²¹Ne in the d5/2–s1/2–d3/2 shell model with a contact force, spin 5/2

²¹Ne is modelled as two protons and three neutrons outside an inert ¹⁶O core, in the finite basis of the orbits 0d5/2, 1s1/2 and 0d3/2 at ε = 0, 0.9 and 5.1 MeV. They interact only through the contact force −C b³ δ(r₁ − r₂), for oscillator orbitals of length b, with C = 70 MeV for pairs of isospin 0 and 50 MeV for isospin 1. Bound E, the lowest of the 400 levels with spin I = 5/2.

Bounds are rounded outwards (lower ones down, upper ones up). Gaps come from the printed numbers, and each set of other percentages is rounded to sum to 100%, counting any unlisted rest.

Diagonal elements of the interaction V, in MeV:
d5/2–d5/2, J = 0…5: −2.50, −1.90, −0.57, −1.07, −0.24, −1.67
d5/2–s1/2, J = 2, 3: −0.56, −1.39 (T = 0) and −0.60, 0 (T = 1)
d5/2–d3/2, J = 1…4: −4.20, −1.67, −0.87, −1.67 (T = 0) and 0, −0.29, 0, −0.95 (T = 1)
s1/2–s1/2, J = 0, 1: −2.03, −2.85
s1/2–d3/2, J = 1, 2: −1.39, −0.83 (T = 0) and 0, −0.40 (T = 1)
d3/2–d3/2, J = 0…3: −1.67, −1.40, −0.33, −1.40
Between J = 0 pairs in d5/2, s1/2, d3/2, V ≈ [−2.50, −0.86, −2.04; −0.86, −2.03, −0.70; −2.04, −0.70, −1.67].

Average over all determinants of protons (d5/2)², neutrons (d5/2)³. Pair counts times means of the unrounded V, isospin 0 then 1, are 3.5·(−1.500) + 6.5·(−0.500) for d5/2–d5/2. With Σε = 0, this centroid, taken without regard to spin, is −8.50.

H is the sum over 10 pairs of V + (ε₁ + ε₂)/4, whose lowest eigenvalues, with their (J, T), are at least −5.638 (1, 0), −3.952 (0, 1), −2.273 (3, 0) and −1.687 (1, 0). So E ≥ 10·(−5.638) ≥ −56.38. By Sasaki's bound one pair state holds at most (5 − 1)/2 = 2 pairs, so filling the multiplets gives E ≥ 6·(−5.638) + 4·(−3.952) ≥ −49.64.

Minimizing ⟨H⟩ over two-body density matrices that obey necessary conditions gives a lower bound. Coupled to good angular momentum, the matrix has 63 entries, with ⟨I²⟩ = 35/4 (which fixes the spin only on average) and ⟨T²⟩ ≥ 3/4. D, Q and G require ⟨O†O⟩ ≥ 0 for O = aa, a†a† and a†a, and T1 and T2 require ⟨O†O + OO†⟩ ≥ 0 for a†a†a† and a†a†a, in blocks labelled by the rank and isospin of O. Where a row's optimum clearly violates a block not yet imposed, one is named.
conditions | blocks, largest size | E ≥ | gap | violated eigenvalue | time
D | 10, 5 | −32.07 | 190% | G(1, 0): −0.98 | 30 ms
DQ | 20, 5 | −32.07 | 190% | G(1, 0): −0.98 | 40 ms
DG | 22, 8 | −20.86 | 52% | T2(1/2, 1/2): −0.11 | 60 ms
DQG | 32, 8 | −20.86 | 52% | T2(1/2, 1/2): −0.11 | 70 ms
+T1 | 45, 22 | −20.86 | 52% | T2(1/2, 1/2): −0.11 | 0.2 s
+T2 | 60, 66 | −19.25 | 32% | – | 0.7 s
From above, diagonalization (1,395 states, 50 ms) gives −16.63. So −19.25 ≤ E ≤ −16.63 MeV, with the lower bound from the +T2 row, whose own certificate isn't printed. Gaps to that upper bound are shares of 8.13 MeV, the trial state's gain below the centroid.

In the trial state, the DQG certificate's squares make up its gap of 4.23 MeV (G 61%, D 39%). Of its 12 G blocks, these matter most. Listed, from unrounded values, are the lowest eigenvalue at the DQ optimum, the MeV lost if the block is dropped, its squares' value in the trial state, and the main transitions in its leading square.
block | eigenvalue | loss | value | transitions
(2, 0) | −0.50 | 2.3 | 0.41 | 49% d3/2→s1/2, 26% s1/2→d5/2, 16% d5/2→s1/2
(3, 0) | −0.37 | 1.8 | 0.62 | 54% d3/2→d5/2, 26% d5/2→d5/2, 17% d3/2→d3/2
(1, 0) | −0.98 | 1.5 | 0.12 | 58% d3/2→d5/2, 24% d3/2→d3/2, 11% s1/2→s1/2
(1, 1) | −0.22 | 0.56 | 0.97 | 48% d3/2→d5/2, 18% d5/2→d5/2, 17% s1/2→s1/2
(2, 1) | −0.03 | 0.15 | 0.37 | 34% d3/2→d5/2, 25% d3/2→s1/2, 17% d3/2→d3/2
(0, 1) | −0.19 | 0.084 | 0.08 | 71% s1/2→s1/2, 17% d3/2→d3/2, 12% d5/2→d5/2

The orbits' occupations (uncertified), and the number of pairs in the fullest J = 0 isotriplet:
optimum | d5/2 | s1/2 | d3/2 | pairs
DQ | 2.80 | 1.63 | 0.58 | 6.00
DQG | 3.31 | 1.05 | 0.64 | 0.90
+T1 | 3.31 | 1.05 | 0.64 | 0.90
+T2 | 3.42 | 1.09 | 0.49 | 1.28
diagonalization | 3.54 | 1.04 | 0.42 | 1.21

The lowest level of each of these spins, with the same H, has these two lower bounds and upper bound:
I | DQG | +T2 | E ≤
1/2 | −21.54 | −19.94 | −15.85
3/2 | −21.32 | −19.71 | −15.62
5/2 | −20.86 | −19.25 | −16.63
7/2 | −20.21 | −18.47 | −14.34
9/2 | −19.34 | −17.34 | −14.15
11/2 | −18.23 | −15.83 | −13.03
13/2 | −16.85 | −13.97 | −11.25
These figures can't order I = 1/2, 3/2, 7/2 or 9/2 against I = 5/2. Above the I = 5/2 level, I = 11/2 lies at 0.80 to 6.22 and I = 13/2 lies at 2.66 to 8.00 MeV.